Two-sided bounds for a Dirac particle in the soft-core Coulomb potential

In the continuum in two dimensions (ħ = c = 1, unit mass), the radial Dirac equations are G′ + κG/r = (1 + E − V)F and F′ − κF/r = (1 − E + V)G, with V = −0.8/√(r² + 4). Bound the lowest level above −1 for κ = −1/2, κ = −3/2 and κ = 1/2. Errors are relative to the binding energy 1 − E.

Bounds are rounded outwards (lower ones down, upper ones up). Errors come from the printed numbers.

Eliminating F shows that Q = ∫[(G′ + κG/r)²/(1 + E − V) + (1 − E + V)G²] dr vanishes on an eigenfunction. Its denominator is positive for E > −1, as V ≤ 0. Completing the square with any guess y(r) for −F/G gives Q ≥ ∫(1 + y²)(L − E)G² dr, where L = V + (1 − y² + y′ − 2κy/r)/(1 + y²). So E ≥ inf L. Since Q falls as E rises, any G with Q < 0 at a trial energy under 1 puts a level below it (Talman's minimax). Averages are taken in G². From a simple start, and with coefficients from convex optimization, each step adds the term that does best and can be rounded and proved in interval arithmetic, with near ties going to the shorter formula. A few of the others, picked by rank, are compared with it, using unrounded and uncertified optima. The tables give L at a few radii, the lower bound's error, and the time to round and prove it. Errors are measured from the middle of a validated node count's interval.

Take κ = −1/2.
1. With y = 0.2, L = V + (0.96 + 0.2/r)/1.04 ≥ 0.73, tightest at r ≈ 1.6.
2. Adding r/(25 + r²) removes 92% of the error. That gain would be 99.6% as large with r e^(−0.2r) and 38% with r e^(−r). With y = 0.014 + 2.1r/(25 + r²), y′ + y/r = 0.014/r + 105/(25 + r²)² and L ≥ 0.7919, tightest at r ≈ 0.88 and 3.7.
3. Adding e^(−0.5r) removes 53% of the error. That gain would be 85% as large with 1/(2 + r) and 36% with r e^(−0.5r). With y = 0.13 + 1.095r/(25 + r²) − 0.13e^(−0.5r), y′ + y/r = 0.13/r + 54.75/(25 + r²)² + 0.065(r − 2)e^(−0.5r)/r and L ≥ 0.7947, tightest at r ≈ 1.2 and 3.3.
4. Adding r e^(−r) removes 88% of the error. That gain would be 87% as large with r/(1 + r) and 32% with e^(−0.2r). With y = 0.336 − 0.597r/(25 + r²) − 0.3359e^(−0.5r) − 0.0459r e^(−r), y′ + y/r = 0.336/r − 29.85/(25 + r²)² + 0.16795(r − 2)e^(−0.5r)/r + 0.0459(r − 2)e^(−r) and L ≥ 0.79685, tightest at r ≈ 1.2 and 4.1.
A node count gives 0.79714448 < E < 0.79714450.
step | L(0.3) | L(1.1) | L(2.3) | L(4.1) | L(7) | error | time
1 | 1.169 | 0.747 | 0.744 | 0.795 | 0.841 | 33% | 10 ms
2 | 0.8145 | 0.7927 | 0.7961 | 0.7929 | 0.8238 | 2.6% | 50 ms
3 | 0.8056 | 0.7948 | 0.7955 | 0.7960 | 0.8184 | 1.2% | 0.1 s
4 | 0.79814 | 0.79686 | 0.79723 | 0.79685 | 0.79832 | 0.15% | 0.3 s
G = √r e^(−0.35r) has ⟨V⟩ ≈ −0.254989 and ⟨0.35²/(1.8046 − V)⟩ ≈ 0.059585, whose sum is below −0.1954, so E ≤ 0.8046 (3.7%). G = √r e^(−0.534√(r² + 6.25)) has ⟨V⟩ ≈ −0.265103317 and ⟨(0.534r/√(6.25 + r²))²/(1.797153 − V)⟩ ≈ 0.062255379, whose sum is below −0.202847, so E ≤ 0.797153 (0.0042%). The Schrödinger equation gives about 0.797604, rest mass included, which these bounds exclude even without the node count.

Take κ = −3/2. As V ≥ −0.8/r, E ≥ √(1 − (0.8/1.5)²) ≥ 0.8459 (59%).
1. With y = 0.2, L = V + (0.96 + 0.6/r)/1.04 ≥ 0.8884, tightest at r ≈ 4.0.
2. Adding e^(−0.5r) removes 89% of the error. That gain would be 90% as large with r/√(25 + r²). With y = 0.193 − 0.193e^(−0.5r), y′ + 3y/r = 0.579/r + 0.0965(r − 6)e^(−0.5r)/r and L ≥ 0.9012, tightest at r ≈ 4.7.
3. Adding r/√(400 + r²) removes 72% of the error. That gain would be 98% as large with e^(−0.1r). With y = 0.1847 − 0.184e^(−0.5r) + 0.0403r/√(400 + r²), y′ + 3y/r = 0.5541/r + 0.092(r − 6)e^(−0.5r)/r + 0.0403(1600 + 3r²)/(400 + r²)^(3/2) and L ≥ 0.90237, tightest at r ≈ 2.3 and 5.9.
A node count gives 0.90283126 < E < 0.90283127.
step | L(1) | L(2.9) | L(5) | L(7.9) | L(10) | error | time
1 | 1.1422 | 0.8949 | 0.8899 | 0.8979 | 0.9023 | 15% | 10 ms
2 | 0.9155 | 0.9019 | 0.9013 | 0.9038 | 0.9068 | 1.7% | 80 ms
3 | 0.91256 | 0.90262 | 0.90247 | 0.90280 | 0.90360 | 0.47% | 0.1 s
G = r^(3/2) e^(−0.35r) has ⟨V⟩ ≈ −0.155593 and ⟨0.35²/(1.904 − V)⟩ ≈ 0.059537, whose sum is below −0.096, so E ≤ 0.904 (1.2%). G = r^(3/2) e^(−0.413√(r² + 6.25)) has ⟨V⟩ ≈ −0.159863533 and ⟨(0.413r/√(6.25 + r²))²/(1.9028332 − V)⟩ ≈ 0.062696721, whose sum is below −0.0971668, so E ≤ 0.9028332 (0.0020%).

Take κ = 1/2.
1. With y = −0.87/r + 0.17, y′ − y/r = 1.74/r² − 0.17/r and L ≥ 0.882, tightest at r ≈ 3.6.
2. Adding 1/(0.5 + r) removes 93% of the error. That gain would be 94% as large with r/√(25 + r²). With y = −0.54/r + 0.232 − 0.713/(0.5 + r), y′ − y/r = 1.08/r² − 0.232/r + 1.426(1 + 4r)/(r(1 + 2r)²) and L ≥ 0.8975, tightest at r ≈ 4.2.
3. Adding r e^(−2r) removes 73% of the error. That gain would be 92% as large with r/√(25 + r²). With y = −0.67/r + 0.2314 − 0.572/(0.5 + r) + 0.143r e^(−2r), y′ − y/r = 1.34/r² − 0.2314/r + 1.144(1 + 4r)/(r(1 + 2r)²) − 0.286r e^(−2r) and L ≥ 0.8983, tightest at r ≈ 2.3 and 5.5.
A node count gives 0.89859010 < E < 0.89859012.
step | L(1) | L(2.7) | L(4.7) | L(7.5) | L(10) | error | time
1 | 1.038 | 0.888 | 0.886 | 0.899 | 0.908 | 16% | 60 ms
2 | 0.8982 | 0.8985 | 0.8976 | 0.8982 | 0.8984 | 1.1% | 0.1 s
3 | 0.90037 | 0.89839 | 0.89834 | 0.89841 | 0.89856 | 0.29% | 0.2 s
G = r^(3/2) e^(−0.37r) has ⟨V⟩ ≈ −0.162214 and ⟨(2/r − 0.37)²/(1.8997 − V)⟩ ≈ 0.061892, whose sum is below −0.1003, so E ≤ 0.8997 (1.1%). G = r^(3/2) e^(−0.433√(r² + 6.25)) has ⟨V⟩ ≈ −0.164661478 and ⟨(2/r − 0.433r/√(6.25 + r²))²/(1.8986 − V)⟩ ≈ 0.063261259, whose sum is below −0.1014, so E ≤ 0.8986 (0.0098%).

Without the node counts, the best bounds above put E(−3/2) − E(−1/2) between 0.10521 and 0.10599, and E(1/2) − E(−3/2) between −0.00454 and −0.00377, which fixes the sign of this spin–orbit splitting.